Covering a molecule with small reduced density matrices: 6 electrons in 6 orbitals of methylgermane with its C–H5 bond stretched to 1.95 Å

Methylgermane (CH₆Ge, SMILES C[GeH3]), with its C–H5 bond stretched from 1.09 to 1.95 Å. Bond lengths in Å: C–Ge 1.96; Ge–H8 1.49. We keep 6 electrons in 6 atom-centred combinations of RHF/def2-SVP orbitals, and freeze the other 38. They are 1 = sp(C→Ge), 2 = sp(Ge→C), 3 = sp(Ge→H8), 4 = s(H8), 5 = sp(C→H5), 6 = s(H5).

H = Σ h_pq E_pq + ½ Σ (pq|rs)(E_pq E_rs − δ_qr E_ps), where E_pq = a_p†a_q + b_p†b_q, and a and b annihilate up and down electrons. Our bounds are for this finite model, defined by these rounded integrals, with h_pq = h_qp, (pq|rs) = (qp|rs) = (rs|pq) and all others zero. Repulsion integrals under 3 were replaced by their mean field. All energies are in millihartree.
h11 = −2195, h22 = −1737, h33 = −1645, h44 = −1696, h55 = −1974, h66 = −1542, h12 = −335, h13 = −6, h14 = −6, h15 = −92, h16 = −12, h23 = −176, h24 = −14, h25 = 7, h26 = −16, h34 = −316, h35 = −17, h36 = 4, h45 = 6, h56 = −84
(11|11) = 745, (11|22) = 374, (11|33) = 270, (11|44) = 207, (11|55) = 560, (11|66) = 252, (22|22) = 438, (22|33) = 370, (22|44) = 279, (22|55) = 289, (22|66) = 183, (33|33) = 449, (33|44) = 386, (33|55) = 222, (33|66) = 161, (44|44) = 776, (44|55) = 179, (44|66) = 147, (55|55) = 627, (55|66) = 315, (66|66) = 640
(12|12) = 16, (13|13) = 3, (15|15) = 55, (23|23) = 43, (24|24) = 4, (25|25) = 6, (34|34) = 14, (56|56) = 9
(11|12) = 22, (11|13) = −16, (11|15) = 8, (11|16) = 4, (11|23) = 25, (11|24) = 5, (11|26) = −3, (11|34) = −7, (11|45) = 4, (11|56) = −26, (22|12) = 31, (22|23) = 26, (22|24) = 4, (22|25) = −13, (22|26) = −7, (22|56) = −4, (33|12) = 3, (33|13) = 4, (33|23) = 22, (33|24) = −3, (33|25) = −8, (33|26) = −4, (33|34) = 23, (33|35) = −4, (33|36) = −3, (44|12) = −4, (44|13) = 4, (44|15) = 4, (44|23) = 18, (44|24) = −18, (44|25) = −3, (44|34) = 21, (44|35) = −4, (44|36) = −3, (55|12) = 4, (55|13) = −14, (55|15) = 26, (55|16) = 3, (55|23) = 20, (55|24) = 4, (55|25) = 15, (55|34) = −6, (55|45) = 5, (55|56) = −20, (66|12) = 6, (66|13) = −5, (66|15) = 21, (66|23) = 15, (66|25) = 14, (66|26) = 3, (66|56) = −10
(12|23) = 7, (12|25) = −3, (13|23) = −4, (15|16) = −5, (15|23) = 5, (15|25) = 3, (15|26) = 3, (15|56) = 3, (23|34) = 4

We want to raise a lower bound on the energy E of the lowest singlet by treating small clusters of orbitals exactly. Which clusters should they be, and how much does it matter that they agree where they overlap? The variational 2-RDM (two-electron reduced density matrix) lower bound, or bootstrap, is a semidefinite program. Its unknowns are the one- and two-body moments (expectation values), and it minimizes ⟨H⟩ under conditions that the true state meets. The moments that it finds, the minimizer, need not be those of any state. They can be taken real, and averaged over spin rotations. We start with the sum rules ⟨N⟩ = 6, ⟨E_pq N⟩ = 6⟨E_pq⟩ and ⟨S²⟩ = 0, and with ⟨O†O⟩ ≥ 0 for every O that removes two electrons (the P condition), adds two (Q) or moves one (G). At each step we try several further conditions, and keep the cheapest that gains at least two thirds as much as the best.

For orbital 1, say, α1 = a1†a1, β1 = b1†b1, α1′ = 1 − α1, n1 = E11, q1 = n1 − 1, and S1 is its spin. A configuration lists the number of electrons in each orbital. The upper bound comes from a trial state, here the lowest singlet eigenvector, at −7804.288. Its main configurations, with their weights rounded down, are 111111 23.7%, 201111 14.4%, 110211 10.9%, 200211 6.4%, 112011 6.2%, 021111 4.7%. Numbers are computed in floating point unless they are called proved. Proved bounds are rounded outwards. Unproved energies and gains can be off by 1 in their last digit, as we round them so that they add up. Working uses the printed numbers, an expectation value given without working uses the unrounded moments, and a 0 may be a small number rounded.

Step 1. P, Q and G give −7807.406, which leaves a gap of 3.118. We show a few of the moments, rounded, in units of 10⁻⁴. We mostly pick ones that differ a lot from the trial state's, or that a test below depends on.
moment | meaning | trial state | minimizer
S1·S2 | spin correlation of sp(C→Ge) and sp(Ge→C) | −4052 | −4113
S1·S3 | spin correlation of sp(C→Ge) and sp(Ge→H8) | −52 | −133
S1·S4 | spin correlation of sp(C→Ge) and s(H8) | 18 | 98
S1·S5 | spin correlation of sp(C→Ge) and sp(C→H5) | 173 | 252
S2·S3 | spin correlation of sp(Ge→C) and sp(Ge→H8) | 38 | 125
E32² | a pair from sp(Ge→C) to sp(Ge→H8) | −21 | −96
E51² | a pair from sp(C→Ge) to sp(C→H5) | −79 | −130
Against the trial state, the minimizer changes the terms of H that move no electrons by −5.44. Among the others, it saves most on moving a pair from sp(Ge→C) to sp(Ge→H8) (−0.32), then a pair from sp(C→Ge) to sp(C→H5) (−0.28), then two electrons from sp(C→Ge) to sp(C→H5) and s(H5) (−0.20).

Erdahl's T1 condition is ⟨O†O + OO†⟩ ≥ 0 for any sum O of products of three annihilators. The three-body terms cancel. T2 is like T1, but for products of a creator followed by two annihilators. The negative eigenvalues of the whole T1 matrix, over spin orbitals, add up to −977 in those units, with most weight on products of the orbitals 125 (8%), 156 (7%), 126 (6%) and 256 (6%). Those of T2 add up to −4576, led by 6†12 (3%), 6†25 (3%), 5†16 (3%) and 5†12 (3%).

To find the numbered tests, we scan thousands of simple inequalities at the minimizer, and pick a few that it breaks, favouring short ones with a large estimated gain.

(1) This tests the amplitude for moving an electron from sp(Ge→C) to s(H8) with the T1 operators u = a1a2b5, v = a1a4b5 and w = b1a2a5, writing (u,v) for ⟨u†v + vu†⟩.
(u,u) = ⟨α1α2β5 + α1′α2′β5′⟩ = ⟨1 − α1 − α2 − β5 + α1α2 + α1β5 + α2β5⟩ = 10000 − 6185 − 3813 − 4759 + 19 + 2763 + 1986 = 11
(v,v) = ⟨α1α4β5 + α1′α4′β5′⟩ = ⟨1 − α1 − α4 − β5 + α1α4 + α1β5 + α4β5⟩ = 10000 − 6185 − 5558 − 4759 + 3455 + 2763 + 2669 = 2385
(w,w) = ⟨β1α2α5 + β1′α2′α5′⟩ = ⟨1 − β1 − α2 − α5 + β1α2 + β1α5 + α2α5⟩ = 10000 − 6185 − 3813 − 4759 + 2761 + 2763 + 1821 = 2588
(u,v) = ⟨−a4†a2 + a4†a2α1 + a4†a2β5⟩ = −17 + 191 + (−35) = 139
(u,w) = ⟨−a1†b5†b1a5⟩ = 168
(v,w) = 0
For O = 19u − v − w, (O,O) = 361(11) + 2385 + 2588 − 38(139) − 38(168) + 2(0) = −2722, which is impossible. The trial state gives 2363.

We can ask that a few orbitals have a positive reduced density matrix, with only the electron numbers and spins that the other orbitals can complete. Its higher moments are new unknowns, shared with any other condition on those orbitals.
A condition's cost is its number of Lagrange multipliers: one for an equation or inequality, and r(r + 1)/2 for each spin block with r rows, which makes 2034 for P, Q and G. Its least eigenvalue is that of its matrix at the current minimizer, in the moments' units, with a row for each distinct product of operators. Its gain is the rise in the bound when we add it and solve again. A density matrix has a row for each allowed state. Higher moments are chosen to make the least eigenvalue as large as possible, even where kept conditions share them.
We rank the small sets of orbitals by an estimate of their gain, and try the leading ones and a few others. Once we have kept two sets of four orbitals, we rank only sets of three, and try a set of four only if a test points to it or it was a runner-up in the last step.
condition | cost | least eigenvalue | gain
density matrix of {1,2,5} | 105 | −2.2 | 0.291
density matrix of {1,3,5} | 105 | 63 | 0.000
density matrix of {1,5,6} | 105 | −2.2 | 0.778
density matrix of {2,5,6} | 105 | −2.1 | 0.417
density matrix of {1,2,4,5} | 860 | −0.92 | 1.538
density matrix of {1,2,5,6} | 860 | −1.3 | 1.519
We keep the density matrix of {1,2,4,5}, and the gap falls to 1.580.

T2′ extends T2 by letting each of its two squares add its own single annihilators, on any of the same orbitals, to O. Braces limit O to some orbitals. Doublet or quartet limits O to that spin. An independent density matrix keeps its higher moments to itself, which matters only if it has two or more orbitals in common with another. Three-positivity is ⟨O†O⟩ ≥ 0 for every O with terms of degree one and three, with the three-body moments as new unknowns.
How much of that density matrix was needed? Each of these follows from it, and is tried in its place.
condition | cost | least eigenvalue | gain | part of its gain
T1 on {1,2,4,5} | 220 | −21 | 0.593 | 39%
quartet T2 on {1,2,4,5} | 300 | −13 | 0.484 | 31%
density matrices of {1,2,4}, {1,2,5}, {1,4,5} and {2,4,5} | 420 | −2.2 | 0.696 | 45%
independent density matrices of {1,2,4}, {1,2,5}, {1,4,5} and {2,4,5} | 420 | – | 0.434 | 28%
T2′ on {1,2,4,5} | 2928 | −33 | 1.109 | 72%
T1 on {1,2,4,5} plus T2′ on {1,2,4,5} | 3148 | – | 1.118 | 73%
three-positivity on {1,2,4,5} | 5732 | −34 | 1.415 | 92%

Step 2.
moment | meaning | trial state | minimizer
q1q5 | excess electrons in sp(C→Ge) times excess electrons in sp(C→H5) | −445 | −499
S1·S4 | spin correlation of sp(C→Ge) and s(H8) | 18 | 44
S2·S3 | spin correlation of sp(Ge→C) and sp(Ge→H8) | 38 | 67
S5·S6 | spin correlation of sp(C→H5) and s(H5) | −5568 | −5581
E51² | a pair from sp(C→Ge) to sp(C→H5) | −79 | −113

(2) This tests the amplitude for moving an electron from sp(C→Ge) to s(H8) with the T1 operators u = a1a5a6 and v = a4a5a6.
(u,u) = ⟨α1α5α6 + α1′α5′α6′⟩ = ⟨1 − α1 − α5 − α6 + α1α5 + α1α6 + α5α6⟩ = 2
(v,v) = ⟨α4α5α6 + α4′α5′α6′⟩ = ⟨1 − α4 − α5 − α6 + α4α5 + α4α6 + α5α6⟩ = 10
(u,v) = ⟨−a4†a1 + a4†a1α5 + a4†a1α6⟩ = 8
For O = 2u − v, (O,O) = 4(2) + 10 − 4(8) = −14, which is impossible. The trial state gives 7.4.

condition | cost | least eigenvalue | gain if independent | gain
density matrix of {1,2,3} | 105 | 0.03 | 0.000 | 0.008
density matrix of {1,3,4} | 105 | −0.18 | 0.010 | 0.023
density matrix of {1,5,6} | 105 | −1.7 | 0.408 | 0.493
density matrix of {2,5,6} | 105 | −1.3 | 0.133 | 0.135
density matrix of {1,2,5,6} | 860 | −1.5 | 0.682 | 0.782
density matrix of {1,3,5,6} | 860 | −0.71 | 0.728 | 0.793
density matrix of {1,4,5,6} | 860 | −0.66 | 0.750 | 0.922
We keep the density matrix of {1,4,5,6}, and the gap falls to 0.658.

Step 3. The unit is now 10⁻⁵.
moment | meaning | trial state | minimizer
S1·S3 | spin correlation of sp(C→Ge) and sp(Ge→H8) | −520 | −725
S1·S4 | spin correlation of sp(C→Ge) and s(H8) | 185 | 396
S2·S3 | spin correlation of sp(Ge→C) and sp(Ge→H8) | 378 | 619
E62 | an electron from sp(Ge→C) to s(H5) | −2021 | −1625
E41E64 | electrons from sp(C→Ge) to s(H8) and from s(H8) to s(H5) | −873 | −1030

The negative eigenvalues of T1 add up to −5077, led by 125 (8%), 346 (7%), 345 (7%) and 126 (7%). Those of T2 add up to −20732, led by 5†56 (3%), 5†16 (2%), 6†25 (2%) and 6†56 (2%).

(3) This tests the amplitude for moving an electron from sp(C→Ge) to sp(Ge→H8) with the T1 operators u = a1a3a4, v = a3a4a6 and w = a1a4a6.
(u,u) = ⟨α1α3α4 + α1′α3′α4′⟩ = ⟨1 − α1 − α3 − α4 + α1α3 + α1α4 + α3α4⟩ = 75
(v,v) = ⟨α3α4α6 + α3′α4′α6′⟩ = ⟨1 − α3 − α4 − α6 + α3α4 + α3α6 + α4α6⟩ = 158
(w,w) = ⟨α1α4α6 + α1′α4′α6′⟩ = ⟨1 − α1 − α4 − α6 + α1α4 + α1α6 + α4α6⟩ = 25964
(u,v) = ⟨−a6†a1 + a6†a1α3 + a6†a1α4⟩ = −24
(u,w) = ⟨a6†a3 − a6†a3α1 − a6†a3α4⟩ = −1183
(v,w) = ⟨−a3†a1 + a3†a1α4 + a3†a1α6⟩ = 1820
For O = 9u − 8v + w, (O,O) = 81(75) + 64(158) + 25964 − 144(−24) + 18(−1183) − 16(1820) = −4807, which is impossible. The trial state gives 2587.

condition | cost | least eigenvalue | gain if independent | gain
density matrix of {1,2,3} | 105 | 0.42 | 0.000 | 0.001
density matrix of {1,3,4} | 105 | −2.3 | 0.024 | 0.031
density matrix of {2,3,4} | 105 | −1.5 | 0.016 | 0.017
density matrix of {3,4,6} | 105 | −1.2 | 0.004 | 0.010
density matrix of {1,3,4,6} | 860 | −2.5 | 0.158 | 0.180
density matrix of {1,3,5,6} | 860 | −1.9 | 0.032 | 0.047
The last addition has cut the gain of the density matrix of {1,3,5,6} from 0.793 to 0.047. We keep the density matrix of {1,3,4,6}, and the gap falls to 0.478.

Step 4. The unit is now 10⁻⁴.
moment | meaning | trial state | minimizer
S1·S4 | spin correlation of sp(C→Ge) and s(H8) | 18 | 25
S2·S3 | spin correlation of sp(Ge→C) and sp(Ge→H8) | 38 | 45
S2·S4 | spin correlation of sp(Ge→C) and s(H8) | −52 | −59
E62 | an electron from sp(Ge→C) to s(H5) | −202 | −177
E32² | a pair from sp(Ge→C) to sp(Ge→H8) | −21 | −47
Against the trial state, the minimizer changes the terms of H that move no electrons by −0.62. Among the others, it saves most on moving an electron from sp(Ge→C) to s(H5) (−0.13), then a pair from sp(Ge→C) to sp(Ge→H8) (−0.11), then an electron from sp(Ge→C) to sp(Ge→H8) (−0.08).

condition | cost | least eigenvalue | gain if independent | gain
density matrix of {1,2,3} | 105 | 0.05 | 0.000 | 0.000
density matrix of {2,3,4} | 105 | −0.15 | 0.012 | 0.017
density matrix of {2,5,6} | 105 | −0.41 | 0.018 | 0.030
density matrix of {1,3,5,6} | 860 | −0.19 | 0.036 | 0.078
The last addition has raised the gain of the density matrix of {1,3,5,6} from 0.047 to 0.078. We keep the density matrix of {1,3,5,6}, and the gap falls to 0.400.

Step 5.
moment | meaning | trial state | minimizer
S1·S4 | spin correlation of sp(C→Ge) and s(H8) | 18 | 25
S2·S3 | spin correlation of sp(Ge→C) and sp(Ge→H8) | 38 | 45
S2·S4 | spin correlation of sp(Ge→C) and s(H8) | −52 | −58
E62 | an electron from sp(Ge→C) to s(H5) | −202 | −182
E32² | a pair from sp(Ge→C) to sp(Ge→H8) | −21 | −40

The negative eigenvalues of T1 add up to −425, led by 345 (8%), 126 (7%), 256 (7%) and 234 (6%). Those of T2 add up to −1825, led by 6†25 (4%), 5†16 (4%), 2†56 (3%) and 5†56 (3%).

condition | cost | least eigenvalue | gain if independent | gain
density matrix of {1,2,3} | 105 | 0.05 | 0.000 | 0.000
density matrix of {2,3,4} | 105 | −0.16 | 0.015 | 0.020
density matrix of {2,5,6} | 105 | −0.57 | 0.019 | 0.024
density matrix of {3,4,5} | 105 | 0.01 | 0.000 | 0.006
We keep the density matrix of {2,5,6}, and the gap falls to 0.376.

These five additions cost 3545. Leaving out each addition in turn would lose 0.388, 0.159, 0.224, 0.072 and 0.024. For comparison, P, Q and G would leave 1.595 with the density matrices of all triples at a cost of 2100, or 0.531 with all of T1 at a cost of 2695, or 0.041 with all of T2′ at a cost of 30201.

For the conditions that we kept, the Lagrange multipliers write H as a constant plus terms with nonnegative expectation values (a sum-of-squares certificate, too long to print). Rounding them and the trial state, checking in exact arithmetic and rounding the result outwards proves −7804.666 ≤ E ≤ −7804.288.
Evaluating the certificate in the trial state shows where the remaining gap is, rounded so as to add up: 0.033 in P, 0.036 in Q, 0.252 in G, 0.023 in the density matrix of {1,2,4,5}, 0.009 in the density matrix of {1,4,5,6}, 0.014 in the density matrix of {1,3,4,6}, 0.006 in the density matrix of {1,3,5,6} and 0.003 in the density matrix of {2,5,6}.